The spinless Salpeter equation for a particle of mass 1 in an inverse cube root

In the continuum in three dimensions (ħ = c = 1), H = √(p² + 1) + V(r), with V = −0.5/r^(1/3). Bound the lowest level E for ℓ = 0, 1 and 3. Gaps are relative to the binding energy below 1.

Bounds are rounded outwards (lower ones down, upper ones up). Gaps and other percentages come from the printed numbers.

Two local substitutes for the root give lower bounds. One is Herbst's inequality, which in the sector ℓ is |p| ≥ C/r with C = 2Γ(ℓ/2 + 1)²/Γ(ℓ/2 + ½)². It's applied after √(p² + 1) ≥ s|p| + √(1 − s²) for any s in [0, 1]. The other uses that the square root is operator monotone: for any φ(r), 1 + p² ≥ M = 1 + φ′ + (2ℓ + 2)φ/r − φ², so H ≥ V + √M if M ≥ 0. From above, the root lies below each tangent (1 + p² + μ²)/(2μ), which gives a Schrödinger operator, and Ritz's method can take it exactly in momentum space. All bounds are proved in interval arithmetic. Brackets show the gap to the best bound on the other side.

For ℓ = 0, where the binding energy is about 0.278 (uncertified):
- With C = 2/π and s = 0.37, V + 0.37C/r ≥ −0.2804, with its minimum at r ≈ 1.7, and the mass adds about 0.9290, so E ≥ 0.648 (26%).
- φ = 0.35 gives M = 0.7/r + 0.8775 and E ≥ 0.707 (5.2%), tightest at r ≈ 2.8.
- φ = 0.47 − 17/(24(2 + r)) gives M = 0.94/r + 0.7791 − 17/(12r(2 + r)) + 799/(1200(2 + r)) + 119/(576(2 + r)²) and E ≥ 0.7202 (0.50%), tightest at r ≈ 0.63 and 4.2.
- The best φ solves a Klein–Gordon problem: a validated node count shows 1 + p² ≥ max(0.72136 − V, 0)², so E ≥ 0.72136 (0.082%).
- The nonrelativistic tangent μ = 1 adds 1 to the level of p²/2 + V, at most −0.274872, so E ≤ 0.72513 (1.4%).
- The tangent μ = 1.057 adds about 1.0015369 to the level of p²/2.114 + V, at most −0.2779369, so E ≤ 0.72360 (0.81%).
- The radial function e^(−0.36r) has ⟨V⟩ ≈ −0.337131 and ⟨p²⟩ = 0.1296, so Jensen's inequality would put its kinetic term below 1.062827. Its momentum density, ∝ p²/(p² + 0.1296)⁴, gives about 1.059392, so E ≤ 0.72227 (0.33%).
- Polynomials of 4, 6 and 8 terms times e^(−0.8r) give E ≤ 0.7218080, 0.7215886 and 0.7215866 (1.2 s).
So 0.72136 ≤ E ≤ 0.7215866, a gap of 0.082%. The last Ritz step gained 0.88% of that.

For ℓ = 1, where the binding energy is about 0.216 (uncertified):
- With C = π/2 and s = 0.31, V + 0.31C/r ≥ −0.1951, with its minimum at r ≈ 5.0, and the mass adds about 0.9507, so E ≥ 0.755 (13%).
- φ = 0.3 gives M = 1.2/r + 0.91 and E ≥ 0.7783 (2.7%), tightest at r ≈ 6.4.
- φ = 0.111 + 0.3164r/(5 + r) gives M = 0.444/r + 0.987679 + 1.582/(5 + r) − 0.0702408r/(5 + r) − 0.3164r/(5 + r)² − 0.10010896r²/(5 + r)² and E ≥ 0.78380 (0.11%), tightest at r ≈ 2.5 and 8.4.
- The best φ gives E ≥ 0.784021 (0.012%).
- The nonrelativistic tangent μ = 1 adds 1 to the level of p²/2 + V, at most −0.2143558, so E ≤ 0.785645 (0.75%).
- The tangent μ = 1.044 adds about 1.0009272 to the level of p²/2.088 + V, at most −0.2162098, so E ≤ 0.784718 (0.32%).
- The radial function r e^(−0.31r) has ⟨V⟩ ≈ −0.2613426 and ⟨p²⟩ = 0.0961, so Jensen's inequality would put its kinetic term below 1.0469480. Its momentum density, ∝ p⁴/(p² + 0.0961)⁶, gives about 1.0458653, so E ≤ 0.784523 (0.23%).
- Polynomials of 4, 6 and 8 terms times r e^(−0.5r) give E ≤ 0.78404750, 0.78404688 and 0.78404688 (1.3 s).
So 0.784021 ≤ E ≤ 0.78404688, a gap of 0.012%. The last Ritz step gained under 0.1% of that.

For ℓ = 3, where the binding energy is about 0.166 (uncertified):
- With C = 9π/8 and s = 0.27, V + 0.27C/r ≥ −0.1394, with its minimum at r ≈ 14, and the mass adds about 0.9629, so E ≥ 0.823 (6.9%).
- φ = 0.26 gives M = 2.08/r + 0.9324 and E ≥ 0.8321 (1.4%), tightest at r ≈ 15.
- φ = 0.138 + 0.2783r/(20 + r) gives M = 1.104/r + 0.980956 + 2.5047/(20 + r) − 0.0768108r/(20 + r) − 0.2783r/(20 + r)² − 0.07745089r²/(20 + r)² and E ≥ 0.834340 (0.051%), tightest at r ≈ 13 and 32.
- The best φ gives E ≥ 0.8344226 (0.0016%).
- The nonrelativistic tangent μ = 1 adds 1 to the level of p²/2 + V, at most −0.16482290, so E ≤ 0.8351771 (0.45%).
- The tangent μ = 1.034 adds about 1.00055899 to the level of p²/2.068 + V, at most −0.16592880, so E ≤ 0.8346302 (0.13%).
- The radial function r³ e^(−0.26r) has ⟨V⟩ ≈ −0.19828408 and ⟨p²⟩ = 0.0676, so Jensen's inequality would put its kinetic term below 1.03324731. Its momentum density, ∝ p⁸/(p² + 0.0676)¹⁰, gives about 1.03296947, so E ≤ 0.8346854 (0.16%).
- Polynomials of 4, 6 and 8 terms times r³ e^(−0.4r) give E ≤ 0.834425991, 0.834425185 and 0.834425185 (1.6 s).
So 0.8344226 ≤ E ≤ 0.834425185, a gap of 0.0016%. The last Ritz step gained under 0.1% of that.

The step from ℓ = 0 to ℓ = 1 is therefore between 0.06243 and 0.06269.